Free energy of a sixteen-vertex model on the square lattice

Each edge of the infinite square lattice is empty (0) or carries a bond (1). A vertex has Boltzmann weight 3 with no bond or two bonds in line; 1 with one bond or four bonds; and is otherwise forbidden. Bound κ = lim Z^(1/N), where Z sums these weights on a rectangle of N vertices, with the outgoing edges free. The free energy per vertex is −kT ln κ.

Bounds are rounded outwards (lower ones down, upper ones up), and the gaps between them come from the printed numbers.

Let λₙ and μₙ be the growth factors of Z per row on an open strip and on a cylinder, with rows of n vertices. Building Z column by column instead uses a matrix S that is symmetric, because the weights are mirror symmetric. Rayleigh's principle for S, with half of a strip as trial vector, gives κ^(n−m) ≥ λₙ/λₘ for even m < n, and tr Sⁿ gives κⁿ ≤ μₙ for even n (Calkin–Wilf).

Each growth factor is the top eigenvalue of a transfer matrix T, in which a row stands for the n edges that lead to the next. Rows equivalent under spatial symmetry form one class. Entry (i, j) sums the weights of all rows of class j that can follow one of class i. Rows that are forbidden, or that nothing can follow, are left out.

With no vertices a row is one free edge, so λ₀ = 2.
Strip of 1, on 0, 1: T = [8 1; 1 4], so λ₁ = 6 + √5 ≈ 8.2361.
Strip of 2, on 00, 01, 11: T = [32 8 1; 4 17 3; 1 6 10] has the characteristic factor x³ − 59x² + 983x − 4575, so λ₂ ≈ 34.119.
Cylinder of 2, joined both ways round, on 00, 01, 11: T = [20 6 1; 3 13 3; 1 6 10] has the characteristic factor x³ − 43x² + 553x − 2083, so μ₂ ≈ 22.633.
Strip of 3, on 000, 001, 010, 011, 101, 111: T = [128 32 16 8 3 1; 16 67 4 13 10 3; 16 8 64 24 1 3; 4 13 12 43 3 9; 3 20 1 6 36 9; 1 6 3 18 9 28] maps (216, 57, 59, 25, 20, 12) to (30688, 8072, 8344, 3556, 2825, 1701), so 2825/20 ≤ λ₃ ≤ 3556/25. Numerically, λ₃ ≈ 141.98.
Cylinder of 3, on 000, 001, 011, 111: T = [72 30 9 1; 10 46 19 3; 3 19 36 9; 1 9 27 28] maps (21, 8, 5, 4) to (1801, 685, 431, 340), so 340/4 ≤ μ₃ ≤ 431/5. Numerically, μ₃ ≈ 85.755.
Strip of 4, on 0000, 0001, 0010, 0011, 0101, 0110, 0111, 1001, 1011, 1111: T = [512 128 128 32 24 16 8 10 6 1; 64 266 28 51 43 4 13 36 19 3; 64 28 272 52 44 48 24 3 10 3; 16 51 52 161 21 12 39 9 31 9; 12 43 44 21 145 12 39 10 33 9; 16 8 96 24 24 160 72 1 6 9; 4 13 24 39 39 36 121 3 18 27; 10 72 6 18 20 1 6 136 60 9; 3 19 10 31 33 3 18 30 105 27; 1 6 6 18 18 9 54 9 54 82], so λ₄ ≈ 592.82.
Cylinder of 4, on 0000, 0001, 0011, 0101, 0111, 1111: T = [272 144 40 18 12 1; 36 173 66 31 28 3; 10 66 119 18 60 9; 9 62 36 97 60 9; 3 28 60 30 111 27; 1 12 36 18 108 82], so μ₄ ≈ 340.08.

Each eigenvalue lies between a Rayleigh quotient and the largest ratio (Tv)ᵢ/vᵢ of a positive vector (Collatz–Wielandt), and what follows uses those enclosures unrounded, or the exact values. The table skips some odd n, takes the best m, and gives the least gap so far in ln κ over the estimated entropy, Δ ≈ 0.68 per vertex.
n | m | κ ≥ | κ ≤ | gap/Δ | time
1 | 0 | 4.1180 | – | – | <0.01 s
2 | 0 | 4.1303 | 4.7575 | 21% | <0.01 s
3 | 2 | 4.1613 | – | 20% | <0.01 s
4 | 2 | 4.1683 | 4.2944 | 4.4% | <0.01 s
5 | 4 | 4.1857 | – | 3.8% | <0.01 s
6 | 4 | 4.1895 | 4.2297 | 1.4% | <0.01 s
8 | 6 | 4.2007 | 4.2166 | 0.56% | <0.01 s
10 | 8 | 4.2064 | 4.2134 | 0.24% | 0.01 s
12 | 10 | 4.2093 | 4.2124 | 0.11% | 0.04 s
14 | 12 | 4.2106 | 4.2121 | 0.052% | 0.2 s
16 | 14 | 4.21134 | 4.21201 | 0.023% | 0.7 s

The trial vector may also weight the states 0, 1 along each side of the strip: (2, 1) lifts √(λ₂/λ₀) from 4.1303 to 4.2038, and (2, 1) lifts √(λ₄/λ₂) from 4.1683 to 4.2108.

Altogether 1.43778 ≤ ln κ ≤ 1.43794. With all weights raised to the powers 1 ∓ 0.05, μ₁₆ gives κ ≤ 4.05744 and κ ≤ 4.37551. As ln κ is convex in that power, chords to κ ≥ 4.21134 bound its slope, the mean log weight per vertex: 0.744 ≤ ⟨ln w⟩ ≤ 0.765. So the entropy has 0.672 ≤ ln κ − ⟨ln w⟩ ≤ 0.694.